Ground-state bootstrap of coupled anharmonic modes

On the whole of ℝ², with ħ = 1, H = ½(p_x² + p_y²) + V and
  V = −x² + 0.5x⁴ + 0.5y² + 0.25y⁴ + 0.25x³ − 0.25xy + 0.1xy².
Bound the ground energy E₀ on both sides.

Bounds, including derived ones, are rounded outwards (lower ones down, upper ones up). Widths and growth factors come from the printed numbers, and keep two significant digits.

The partial derivatives of V are
  V_x = 2x³ + 0.75x² + 0.1y² − 2x − 0.25y
  V_y = y³ + 0.2xy − 0.25x + y
Stationarity, ⟨[H, O]⟩ = 0, gives
  O = xp_x: ⟨p_x²⟩ = 2⟨x⁴⟩ + 0.75⟨x³⟩ + 0.1⟨xy²⟩ − 2⟨x²⟩ − 0.25⟨xy⟩
  O = yp_y: ⟨p_y²⟩ = ⟨y⁴⟩ + 0.2⟨xy²⟩ − 0.25⟨xy⟩ + ⟨y²⟩
  O = p_x: 2⟨x³⟩ + 0.75⟨x²⟩ + 0.1⟨y²⟩ − 2⟨x⟩ − 0.25⟨y⟩ = 0
  O = p_y: ⟨y³⟩ + 0.2⟨xy⟩ − 0.25⟨x⟩ + ⟨y⟩ = 0
So E₀ = ⟨ε⟩, with ε = 1.5x⁴ + 0.75y⁴ + 0.625x³ + 0.25xy² − 2x² − 0.5xy + y².

Every state has ⟨O†O⟩ ≥ 0, and the ground state also has ⟨O†[H, O]⟩ ≥ 0, as O cannot lower its energy. For O = ∂_x + W, with a polynomial W, these are ⟨P⟩ ≥ 0 and ⟨N⟩ ≥ 0, where
  P = xV_x + W² − W_x, N = ½V_xx − 2WV_x + 0.5|∇W|², and likewise in the other variables.

From below:
  O = ∂_x + 0.3 + 0.3x − 0.1y − 0.3x² + 0.2y²: P₁ = 2.09x⁴ − 0.12x²y² + 0.04y⁴ + 0.57x³ + 0.06x²y + 0.22xy² − 0.04y³ − 2.09x² − 0.31xy + 0.13y² + 0.78x − 0.06y − 0.21
  O = ∂_y + 0.1 − 0.2x + 1.1y: P₂ = y⁴ + 0.2xy² + 0.04x² − 0.69xy + 2.21y² − 0.04x + 0.22y − 1.09
  ε − 0.5P₁ − 0.5P₂ = 0.455x⁴ + 0.06x²y² + 0.23y⁴ + 0.34x³ − 0.03x²y + 0.04xy² + 0.02y³ − 0.975x² − 0.17y² − 0.37x − 0.08y + 0.65
This equals −0.07 + vᵀGv, where the positive pivots of G's Gaussian elimination show that it is a sum of squares:
  v = (y², x², y, x, 1), G = [0.23, 0.03, 0.01, 0.02, −0.13; 0.03, 0.455, −0.015, 0.17, −0.53; 0.01, −0.015, 0.09, 0, −0.04; 0.02, 0.17, 0, 0.085, −0.185; −0.13, −0.53, −0.04, −0.185, 0.72], pivots ≈ 0.23, 0.45, 0.089, 0.021, 0.013
Hence E₀ ≥ −0.07.

From above:
  O = ∂_x + 2.1x: N₃ = −8.4x⁴ − 3.15x³ − 0.42xy² + 11.4x² + 1.05xy + 0.75x + 1.205
  O = ∂_y + 1.6y: N₄ = −3.2y⁴ − 0.64xy² + 0.8xy − 1.7y² + 0.1x + 1.78
  −ε − 0.183N₃ − 0.35N₄ + 0.077V_x − 0.005V_y = 0.0372x⁴ + 0.37y⁴ + 0.10545x³ + 0.05086xy² − 0.005y³ − 0.02845x² + 0.02685xy − 0.3973y² − 0.325x − 0.02425y − 0.843515
This equals −1.17 + vᵀGv:
  v = (y², x², y, x, 1), G = [0.37, 0, −0.0025, 0.02543, −0.204; 0, 0.0372, 0, 0.052725, −0.0754; −0.0025, 0, 0.0107, 0.013425, −0.012125; 0.02543, 0.052725, 0.013425, 0.12235, −0.1625; −0.204, −0.0754, −0.012125, −0.1625, 0.326485], pivots ≈ 0.37, 0.037, 0.011, 0.029, 0.023
Hence E₀ ≤ 1.17.

Give weight 1 to x and y and weight 2 to each momentum. Both conditions, for all O up to a total weight, and stationarity, for products of two such O, form a semidefinite program in the moments. Its least and greatest ⟨H⟩ bound E₀, and its duals are checked exactly. The width between the bounds is relative to the zero-point energy, E₀ − min V ≈ 1.45.

constraints | free moments | lower | upper | width | seconds
⟨V⟩ with position moments only | 14 | −0.8915 | none | — | 0.02
weight 2, without ⟨O†[H, O]⟩ ≥ 0 | 11 | 0.06 | none | — | 0.03
weight 2 (8 operators) | 17 | 0.06 | 1.03 | 0.67 | 0.04
weight 3 (16 operators) | 35 | 0.539 | 0.71 | 0.12 | 0.1
weight 4 (30 operators) | 52 | 0.56263 | 0.582 | 0.013 | 0.5
weight 5 (50 operators) | 85 | 0.5628951 | 0.562955 | 4.1×10⁻⁵ | 3
weight 6 (80 operators) | 115 | 0.56289725 | 0.56289760 | 2.4×10⁻⁷ | 13

Trial states give E₀ ≤ 0.5688 (Hartree product) and E₀ ≤ 0.56289730 (44 oscillator states a variable). The bootstrap's upper bound passes the first at weight 5.

With constraints left out at weight 5, each bound's distance from the opposite end of the best interval, [0.56289725, 0.56289730], grows by the factor in brackets:

restriction | lower | upper
momenta appear in no product | 0.548 (×6800) | 0.89 (×5700)
no product of two momenta | 0.56273 (×76) | 0.5713 (×150)
no O above weight 2 mixes variables | 0.562847 (×23) | 0.5642 (×23)
no O of weight 5 acts on x | 0.56263 (×120) | 0.582 (×330)
no O of weight 5 acts on y | 0.5628918 (×2.5) | 0.56317 (×4.7)

The same constraints bound other means. The further columns are uncertified.

mean of | certified at weight 5 | a loose optimum at weight 2, without ⟨O†[H, O]⟩ ≥ 0 | Hartree product state
x | [−0.57218, −0.57195] | −0.19 | −0.58
y | [−0.07916, −0.07912] | −0.034 | −0.077
x² | [0.85349, 0.85366] | 1.19 | 0.85
y² | [0.37284, 0.37286] | 0.45 | 0.37
xy | [0.08825, 0.08828] | 0.16 | 0.044
x⁴ | [1.52047, 1.52083] | 1.57 | 1.52
p_x² | [0.59908, 0.59927] | 0.23 | 0.60

The covariance of x and y is in [0.04295, 0.04303], so they are correlated. The variance of y is at least 0.366, so the dipole sum rule makes its polarizability at least 4 × 0.366² ≥ 0.535. The harmonic approximation min V + ½Σω, with min V ≈ −0.891 and ω ≈ 1.05, 2.28, gives 0.774, which is provably too high.